Three-index conditions on a few orbitals: CrMo, (10e, 10o)

The bond length is set to 1.82 Å. H is the Coulomb Hamiltonian of 10 electrons in the 10 natural orbitals of a ¹A₁ CASSCF/def2-SVP (core potential on Mo) solution, with 14 inner orbitals (8 a₁, 3 b₁, 3 b₂) kept full. This finite model is defined by its integrals in double precision, and its lower bounds say nothing about the continuum.

Orbitals (C2v labels; main atomic weights):
1 (b₁), 2 (b₂): π; Mo 4d 51%, Cr 3d 48%
3 (a₁): σ; Cr 3d 50%, Mo 4d 47%
4 (a₁), 5 (a₂): δ; Mo 4d 51%, Cr 3d 49%
6 (a₁), 7 (a₂): δ*; Cr 3d 51%, Mo 4d 48%
8 (a₁): σ*; Mo 4d 48%, Cr 3d 47%
9 (b₁), 10 (b₂): π*; Cr 3d 50%, Mo 4d 46%

The determinant Φ with occupations |2222200000⟩ lies at −1110.1288 hartree. E is H's lowest singlet eigenvalue, in millihartree (mEh) from there, and −E will be called the correlation energy. On which orbitals must T1 and T2′ be imposed to mend the DQG lower bound?

Energy bounds are rounded outwards (lower ones down, upper ones up). The gaps and percentages that follow come from the printed numbers.

⟨H⟩ is linear in the one- and two-electron density matrices (the moments), so its minimum under conditions that every state obeys is a lower bound, here certified in interval arithmetic. The minimizing moments are called the optimum. With annihilators a, occupations n = a†a and their total N, ⟨B†B⟩ ≥ 0 for any linear combination B of monomials aa (D), a†a† (Q) or a†a (G). For aaa (T1) or a†aa (T2), the three-electron terms cancel in ⟨B†B + BB†⟩ ≥ 0. T2′ is ⟨B†B + CC†⟩ ≥ 0, where C is of type a†aa and B adds single annihilators to it. The moments are spin-invariant, and obey the sum rules ⟨X(N − 10)⟩ = ⟨XS_z⟩ = 0 for X = 1 or a†a.

Full CI (4,956 ¹A₁ functions) gives a state Ψ with the leading weights |2222200000⟩ 0.582, |2220220000⟩ 0.051, |2222002000⟩ 0.051, |2221111000⟩ 0.044, |2212101100⟩ 0.016, |2211210100⟩ 0.016 and occupations 1.854, 1.854, 1.836, 1.679, 1.679, 0.322, 0.322, 0.162, 0.146, 0.146. With such a weight, Φ may lie well above the Hartree–Fock determinant, which would make relative gaps look smaller. Ψ proves E ≤ −564.70 and is numerically exact, so a lower bound's gap to that is its own slack. DQG gives E ≥ −612.3 in 0.4 s, a gap of 47.6 mEh, or 8.4% of the correlation energy.

Restricted to k orbitals, T1 and T2′ are matrices with one row for each operator, or k(2k² − k + 1) spin-adapted rows. The DQG optimum, with (uncertified) occupations 1.827, 1.827, 1.813, 1.632, 1.632, 0.368, 0.368, 0.186, 0.174, 0.174, violates them by over 10⁻⁵ on 5 of the 45 pairs, 40 of the 120 triples and 134 of the 210 quadruples of orbitals. An eigenvalue is the least value of a condition's mean square over B with coefficients of norm 1. Each line below adds the conditions on one of the most violated sets to DQG, or on all sets of a size at once, as separate matrices.
orbitals | rows | lowest eigenvalue | E ≥ | DQG gap closed
{3,8} | 14 | −0.0012 | −612.3 | 0%
{4,6} | 14 | −0.00053 | −612.3 | 0%
{3,4,6} | 48 | −0.0031 | −612.3 | 0%
{3,5,7} | 48 | −0.0031 | −612.3 | 0%
{3,6,8} | 48 | −0.0031 | −612.3 | 0%
{4,5,6,7} | 116 | −0.053 | −611.8 | 1.1%
{3,4,6,8} | 116 | −0.015 | −611.8 | 1.1%
{3,5,7,8} | 116 | −0.015 | −611.8 | 1.1%
{1,4,6,9} | 116 | −0.011 | −611.9 | 0.8%
all pairs | 630 | – | −612.3 | 0%
all triples | 5760 | – | −612.2 | 0.2%

Now grow the best of those quadruples, 3 [σ], 5 [δ], 7 [δ*] and 8 [σ*], by adding each time the orbital that exposes the lowest eigenvalue. The DQG optimum violates T1 on the set. Take B₁ = a₈↑a₅↓a₃↑ and B₂ = a₇↑a₅↓a₅↑ (braces are anticommutators).
rounded mean of | Ψ | DQG
{B₁†, B₁} = n₃↑n₅↓n₈↑ + (1−n₃↑)(1−n₅↓)(1−n₈↑) = 1 − n₃↑ − n₅↓ − n₈↑ + n₃↑n₅↓ + n₃↑n₈↑ + n₅↓n₈↑ | 0.021 | 0.016
{B₂†, B₂} = n₅↑n₅↓n₇↑ + (1−n₅↑)(1−n₅↓)(1−n₇↑) | 0.004 | 0.000
{B₁†, B₂} = [n₅↓ + (1−n₅↓)]a†₃↑a†₈↑a₇↑a₅↑ = a†₃↑a†₈↑a₇↑a₅↑ | −0.004 | −0.009
In the last column B₂ has a mean square of about zero, which by Cauchy–Schwarz leaves no room for such a cross term. For B = B₁ + 2B₂, ⟨B†B + BB†⟩ = 0.016 + 4×0.000 − 4×0.009 = −0.020, against 0.021 in Ψ.
The DQG optimum violates T2′ on the set. Take B₁ = a†₇↓a₈↓a₈↑, B₂ = a†₅↓a₈↑a₃↓ and B₃ = a†₅↑a₈↑a₃↑.
rounded mean of | Ψ | DQG
{B₁†, B₁} = (1−n₇↓)n₈↑n₈↓ + n₇↓(1−n₈↑)(1−n₈↓) = n₇↓ − n₇↓n₈↑ − n₇↓n₈↓ + n₈↑n₈↓ | 0.1459 | 0.1767
{B₂†, B₂} = n₃↓(1−n₅↓)n₈↑ + (1−n₃↓)n₅↓(1−n₈↑) | 0.0446 | 0.0452
{B₃†, B₃} = n₃↑(1−n₅↑)n₈↑ + (1−n₃↑)n₅↑(1−n₈↑) | 0.0228 | 0.0146
{B₁†, B₂} = −[n₈↑ + (1−n₈↑)]a†₅↓a†₈↓a₇↓a₃↓ = −a†₅↓a†₈↓a₇↓a₃↓ | 0.0590 | 0.0709
{B₁†, B₃} = −[n₈↑ + (1−n₈↑)]a†₅↑a†₈↓a₇↓a₃↑ = −a†₅↑a†₈↓a₇↓a₃↑ | 0.0431 | 0.0523
{B₂†, B₃} = −[n₈↑ + (1−n₈↑)]a†₃↓a†₅↑a₅↓a₃↑ = −a†₃↓a†₅↑a₅↓a₃↑ | 0.0123 | 0.0118
For B = B₁ − B₂ − 2B₃, the last column gives ⟨B†B + BB†⟩ = 0.1767 + 0.0452 + 4×0.0146 − 2×0.0709 − 4×0.0523 + 4×0.0118 = −0.0235, against 0.0405 in Ψ. With 116 rows on {3,5,7,8} (0.4 s), E ≥ −611.8: 1.1% of the DQG gap is closed.

Adding orbital 1, 2, 4, 6, 9 or 10 would expose an eigenvalue of −0.0018, −0.0018, −0.0044, −0.0038, −0.0020 or −0.0020, so 4 [δ] is next. The previous optimum violates T1 on the enlarged set. Take B₁ = a₈↑a₄↓a₄↑ and B₂ = a₈↑a₃↓a₃↑.
rounded mean of | Ψ | optimum
{B₁†, B₁} = n₄↑n₄↓n₈↑ + (1−n₄↑)(1−n₄↓)(1−n₈↑) = 1 − n₄↑ − n₄↓ − n₈↑ + n₄↑n₄↓ + n₄↑n₈↑ + n₄↓n₈↑ | 0.1305 | 0.1597
{B₂†, B₂} = n₃↑n₃↓n₈↑ + (1−n₃↑)(1−n₃↓)(1−n₈↑) | 0.0035 | 0.0010
{B₁†, B₂} = [n₈↑ + (1−n₈↑)]a†₄↑a†₄↓a₃↓a₃↑ = a†₄↑a†₄↓a₃↓a₃↑ | 0.0099 | 0.0277
In the last column the cross term's size exceeds the Cauchy–Schwarz limit √(0.1597×0.0010) = 0.0126. For B = B₁ − 4B₂, ⟨B†B + BB†⟩ = 0.1597 + 16×0.0010 − 8×0.0277 = −0.0459, against 0.1073 in Ψ. With 230 rows on {3,4,5,7,8} (0.5 s), E ≥ −611.6: 1.5% of the DQG gap is closed.

Adding orbital 1, 2, 6, 9 or 10 would expose an eigenvalue of −0.0024, −0.0024, −0.056, −0.0032 or −0.0032, so 6 [δ*] is next. The previous optimum violates T1 on the enlarged set. Take B₁ = a₆↓a₅↑a₄↑ and B₂ = a₇↑a₅↓a₅↑.
rounded mean of | Ψ | optimum
{B₁†, B₁} = n₄↑n₅↑n₆↓ + (1−n₄↑)(1−n₅↑)(1−n₆↓) = 1 − n₄↑ − n₅↑ − n₆↓ + n₄↑n₅↑ + n₄↑n₆↓ + n₅↑n₆↓ | 0.023 | 0.008
{B₂†, B₂} = n₅↑n₅↓n₇↑ + (1−n₅↑)(1−n₅↓)(1−n₇↑) | 0.004 | 0.001
{B₁†, B₂} = −[n₅↑ + (1−n₅↑)]a†₄↑a†₆↓a₇↑a₅↓ = −a†₄↑a†₆↓a₇↑a₅↓ | 0.000 | −0.021
In the last column the cross term's size exceeds the Cauchy–Schwarz limit √(0.008×0.001) = 0.003. For B = B₁ + B₂, ⟨B†B + BB†⟩ = 0.008 + 0.001 − 2×0.021 = −0.033, against 0.027 in Ψ.
The previous optimum violates T2′ on the enlarged set. Take B₁ = a†₄↓a₅↑a₄↑ and B₂ = a†₇↓a₆↑a₄↑.
rounded mean of | Ψ | optimum
{B₁†, B₁} = n₄↑(1−n₄↓)n₅↑ + (1−n₄↑)n₄↓(1−n₅↑) = n₄↓ − n₄↑n₄↓ + n₄↑n₅↑ − n₄↓n₅↑ | 0.036 | 0.020
{B₂†, B₂} = n₄↑n₆↑(1−n₇↓) + (1−n₄↑)(1−n₆↑)n₇↓ | 0.017 | 0.010
{B₁†, B₂} = [n₄↑ + (1−n₄↑)]a†₅↑a†₇↓a₆↑a₄↓ = a†₅↑a†₇↓a₆↑a₄↓ | 0.000 | 0.021
In the last column the cross term's size exceeds the Cauchy–Schwarz limit √(0.020×0.010) = 0.014. For B = B₁ − B₂, ⟨B†B + BB†⟩ = 0.020 + 0.010 − 2×0.021 = −0.012, against 0.053 in Ψ. With 402 rows on {3,4,5,6,7,8} (0.8 s), E ≥ −609.1: 6.7% of the DQG gap is closed.

Adding orbital 1, 2, 9 or 10 would expose an eigenvalue of −0.0065, −0.0065, −0.0078 or −0.0078, so 9 [π*] is next. The previous optimum violates T1 on the enlarged set. Take B₁ = a₉↓a₉↑a₃↑ and B₂ = a₈↓a₈↑a₃↑.
rounded mean of | Ψ | optimum
{B₁†, B₁} = n₃↑n₉↑n₉↓ + (1−n₃↑)(1−n₉↑)(1−n₉↓) = 1 − n₃↑ − n₉↑ − n₉↓ + n₃↑n₉↑ + n₃↑n₉↓ + n₉↑n₉↓ | 0.0769 | 0.1024
{B₂†, B₂} = n₃↑n₈↑n₈↓ + (1−n₃↑)(1−n₈↑)(1−n₈↓) | 0.0038 | 0.0014
{B₁†, B₂} = [n₃↑ + (1−n₃↑)]a†₉↑a†₉↓a₈↓a₈↑ = a†₉↑a†₉↓a₈↓a₈↑ | 0.0045 | 0.0152
In the last column the cross term's size exceeds the Cauchy–Schwarz limit √(0.1024×0.0014) = 0.0120. For B = B₁ − 5B₂, ⟨B†B + BB†⟩ = 0.1024 + 25×0.0014 − 10×0.0152 = −0.0146, against 0.1269 in Ψ. With 644 rows on {3,4,5,6,7,8,9} (1 s), E ≥ −608.6: 7.8% of the DQG gap is closed.

Adding orbital 1, 2 or 10 would expose an eigenvalue of −0.021, −0.020 or −0.021, so 1 [π] is next. With 968 rows on {1,3,4,5,6,7,8,9} (1.7 s), E ≥ −603.8: 18% of the DQG gap is closed.

Adding orbital 2 or 10 would expose an eigenvalue of −0.026 or −0.025, so 2 [π] is next. With 1,386 rows on {1,2,3,4,5,6,7,8,9} (3.3 s), E ≥ −598.6: 29% of the DQG gap is closed.

Orbital 10 [π*] comes last. With 1,910 rows on {1,2,3,4,5,6,7,8,9,10} (6.4 s), E ≥ −575.67: 77% of the DQG gap is closed, and 10.97 mEh (1.9% of the correlation energy) is left.

Leaving one orbital out loses part of the full gain, from DQG to T1 and T2′ on all orbitals:
orbital | occupation in Ψ | E ≥ | share of the full gain lost
1 [π] | 1.854 | −598.7 | 63%
2 [π] | 1.854 | −598.7 | 63%
3 [σ] | 1.836 | −599.2 | 64%
4 [δ] | 1.679 | −597.8 | 60%
5 [δ] | 1.679 | −597.8 | 60%
6 [δ*] | 0.322 | −597.8 | 60%
7 [δ*] | 0.322 | −597.8 | 60%
8 [σ*] | 0.162 | −598.5 | 62%
9 [π*] | 0.146 | −598.6 | 63%
10 [π*] | 0.146 | −598.6 | 63%